Ground state of 6 logarithmic charges on the interval (0, 1) beside 2 fixed charges

6 classical unit charges move on the interval (0, 1), with the pair energy −ln|x − x′|. Each also has the energy U(x) = −3 ln|x| − 5 ln|x − 1|, from a charge 3 fixed at 0 and a charge 5 fixed at 1. Find the lowest energy E₀, and how close small clusters come to it from below.

Bounds are rounded outwards (lower ones down, upper ones up). Gaps come from the printed bounds.

With the order fixed, every term is convex, so the energy lies above its tangent plane and a stationary point is that sector's minimum. Following Stieltjes, let y = Π(x − x_i). The force on x_i from the other mobile charges is y″/(2y′), and must equal U′ = −3/x − 5/(x − 1). So (x² − x)y″ + (16x − 6)y′ vanishes at all 6 zeros of y, and is a multiple of y. The leading power fixes the factor as 126.

The operator acts as x ↦ 16x − 6, x² ↦ 34x² − 14x, x³ ↦ 54x³ − 24x², x⁴ ↦ 76x⁴ − 36x³, x⁵ ↦ 100x⁵ − 50x⁴, x⁶ ↦ 126x⁶ − 66x⁵. Matching powers from the top, each coefficient is the one before times −33/13, −1, −1/2, −6/23, −7/55, −1/21, so y is proportional to the shifted Jacobi polynomial 2990x⁶ − 7590x⁵ + 7590x⁴ − 3795x³ + 990x² − 126x + 6, with zeros at 0.116, 0.223, 0.345, 0.479, 0.618, 0.757.

The energy needs only symmetric functions. The discriminant Π(x_i − x_j)² is 2⁻⁶·3⁹·5⁻⁴·13⁻⁷·23⁻⁷, while |y(0)| = 3·5⁻¹·13⁻¹·23⁻¹ and |y(1)| = 2⁻¹·23⁻¹. So
E₀ = 8 ln 2 − 7.5 ln 3 + 5 ln 5 + 6.5 ln 13 + 11.5 ln 23,
which lies between 58.083129 and 58.083130.

Cluster bounds, for comparison. Averaging over all subsets of m charges, E is 30/(m(m − 1)) times the mean energy of a subset in the weaker field tU, with t = (m − 1)/5. The same equation gives a subset's minimum. The last column is the gap per pair, relative to the unit coupling.
m | t | polynomial | best positions | minimum | factor | lower bound | gap
2 | 1/5 | 91x² − 77x + 11 | 0.182, 0.664 | 3.28928 | 15 | 49.339 | 58%
3 | 2/5 | 8554x³ − 10857x² + 3927x − 374 | 0.15, 0.411, 0.708 | 10.74426 | 5 | 53.721 | 29%
4 | 3/5 | 16133x⁴ − 27302x³ + 15708x² − 3542x + 253 | 0.134, 0.309, 0.518, 0.732 | 22.33935 | 5/2 | 55.848 | 15%
5 | 4/5 | 2283918x⁵ − 4831365x⁴ + 3806530x³ − 1376830x² + 224315x − 12818 | 0.124, 0.256, 0.411, 0.578, 0.747 | 38.11116 | 3/2 | 57.166 | 6.1%